Thermal correlation of the spin-½ XY ferromagnet in a field on the two-leg ladder at T = 6

The infinite two-leg ladder has sites A and B in each cell (x). With a bare letter meaning cell 0, the bonds of type 1 are the translates of A–A(1) and B–B(1); those of type 2 are the translates of A–B. Each site has Pauli matrices X, Y, Z, and H is the sum of −XᵢXⱼ − YᵢYⱼ over bonds of type 1, −(1/4) XᵢXⱼ − (1/4) YᵢYⱼ over bonds of type 2 and −3 Zᵢ over sites. Bound ⟨X₁X₂⟩, where spin 1 is on A and spin 2 is on A(1), in any equilibrium state at temperature T = 6 that has all of H's symmetries.

Bounds are rounded outwards (lower ones down, upper ones up), unless marked "about". Gaps come from the printed numbers.

In equilibrium no local operator a can lower the free energy, which gives the energy–entropy balance ⟨a†[H,a]⟩/T ≥ ⟨a†a⟩ ln(⟨a†a⟩/⟨aa†⟩). The right side is convex, and so at least its tangent (1 + t)⟨a†a⟩ − c⟨aa†⟩ whenever c ≥ eᵗ.

Number the nearby sites 3 = A(−1), 4 = B, 5 = A(2), 6 = B(1). Then [H, X₁] = 2iZ₁Y₂ + 2iZ₁Y₃ + (1/2)iZ₁Y₄ − 6iY₁ and [H, Z₁] = 2iY₁X₂ + 2iY₁X₃ − 2iX₁Y₂ − 2iX₁Y₃ + (1/2)iY₁X₄ − (1/2)iX₁Y₄, and so on. Symmetry, with complex conjugation, reduces the averages needed below to m₁ = ⟨X₁X₂⟩, m₂ = ⟨Z₁Z₂⟩, m₃ = ⟨X₁X₄⟩, m₄ = ⟨X₂X₃⟩, m₅ = ⟨X₂X₄⟩, m₆ = ⟨Z₁⟩ and m₇ = ⟨Z₁Z₄⟩. Each inequality is scaled to whole numbers.

For a lower bound:
a = X₁X₂ + Y₁Y₂ − Z₁Z₂ has ⟨a†a⟩ = 3 + 4m₁ − 2m₂, ⟨aa†⟩ = 3 + 4m₁ − 2m₂ and ⟨a†[H,a]⟩ = 16m₁ + 4m₃ + 16m₄ + 4m₅, and with t = 0, c = 1 gives 4m₁ + m₃ + 4m₄ + m₅ ≥ 0.
a = Z₂ − iX₁Y₂ + iY₁X₂ − Z₁ has ⟨a†a⟩ = 4 − 8m₁ − 4m₂, ⟨aa†⟩ = 4 + 8m₁ − 4m₂ and ⟨a†[H,a]⟩ = −16 + 48m₁ + 16m₂ + 4m₃ − 16m₄ − 4m₅, and with t = −1/8, c = 23/26 gives −205 + 1722m₁ + 205m₂ + 52m₃ − 208m₄ − 52m₅ ≥ 0.
a = X₂ + X₁ − iY₁Z₂ − iZ₁Y₂ has ⟨a†a⟩ = 4 + 4m₂, ⟨aa†⟩ = 4 + 8m₁ − 4m₂ and ⟨a†[H,a]⟩ = −8 + 16m₁ − 8m₂ + 4m₃ + 48m₆, and with t = 1/2, c = 5/3 gives −1 + 24m₁ − 21m₂ + m₃ + 12m₆ ≥ 0.
The positive operator (1 − X₁X₄)(1 − Y₁Y₄) gives 1 − 2m₃ − m₇ ≥ 0.
The positive operator (1 − Z₄)(1 − Z₁) gives 1 − 2m₆ + m₇ ≥ 0.
Added with weights 49, 1, 9, 54, 54, these make −106 + 2134m₁ + 16m₂ + 2m₃ − 12m₄ − 3m₅ ≥ 0. As no m exceeds 1 in size, m₁ ≥ 73/2134, about 0.034.

For an upper bound:
a = X₁X₂ + Y₁Y₂ + Z₁Z₂ has ⟨a†a⟩ = 3 − 4m₁ − 2m₂, ⟨aa†⟩ = 3 − 4m₁ − 2m₂ and ⟨a†[H,a]⟩ = 16m₁ + 4m₃ − 16m₄ − 4m₅, and with t = 0, c = 1 gives 4m₁ + m₃ − 4m₄ − m₅ ≥ 0.
a = X₂ + X₁Z₂ + iY₁ + iZ₁Y₂ has ⟨a†a⟩ = 4 − 4m₂, ⟨aa†⟩ = 4 + 4m₂ and ⟨a†[H,a]⟩ = −16m₁ + 4m₃, and with t = 0, c = 1 gives −4m₁ + 12m₂ + m₃ ≥ 0.
a = Z₂ + iX₁Y₂ − iY₁X₂ − Z₁ has ⟨a†a⟩ = 4 + 8m₁ − 4m₂, ⟨aa†⟩ = 4 − 8m₁ − 4m₂ and ⟨a†[H,a]⟩ = 16 + 48m₁ − 16m₂ + 4m₃ + 16m₄ + 4m₅, and with t = 1, c = 11/4 gives 17 − 90m₁ − 17m₂ + 2m₃ + 8m₄ + 2m₅ ≥ 0.
Added with weights 4, 3, 2, these make 34 − 176m₁ + 2m₂ + 11m₃ ≥ 0. As no m exceeds 1 in size, m₁ ≤ 47/176, about 0.267.

Imposing this for every a on k connected sites, at 12 equally spaced t up to ±1.375, with stationarity and positive density matrices on k + 1 sites, is a semidefinite program. Gaps are relative to a 14-site cluster's uncertified 0.13.
k | shapes of k sites | unknown averages | m₁ ≥ | m₁ ≤ | gap | time
1 | 1 | 5 | −0.072 | 0.880 | 732% | 0.3 s
2 | 2 | 16 | 0.087 | 0.188 | 78% | 0.2 s
3 | 2 | 80 | 0.110 | 0.156 | 35% | 2 s

At k = 3, the range is [−0.708, 0.708] without the balance inequalities, [0.089, 0.282] with only the negative t, [0.085, 0.164] with only the positive t, and [0.106, 0.159] with four t up to ±1.125. Leaving out stationarity changes neither end by as much as 0.001. At other temperatures, with the t spaced to suit, it is [0.039, 0.043] at T = 24, [0.072, 0.085] at T = 12, [0.113, 0.217] at T = 3 and [0.058, 0.196] at T = 3/2.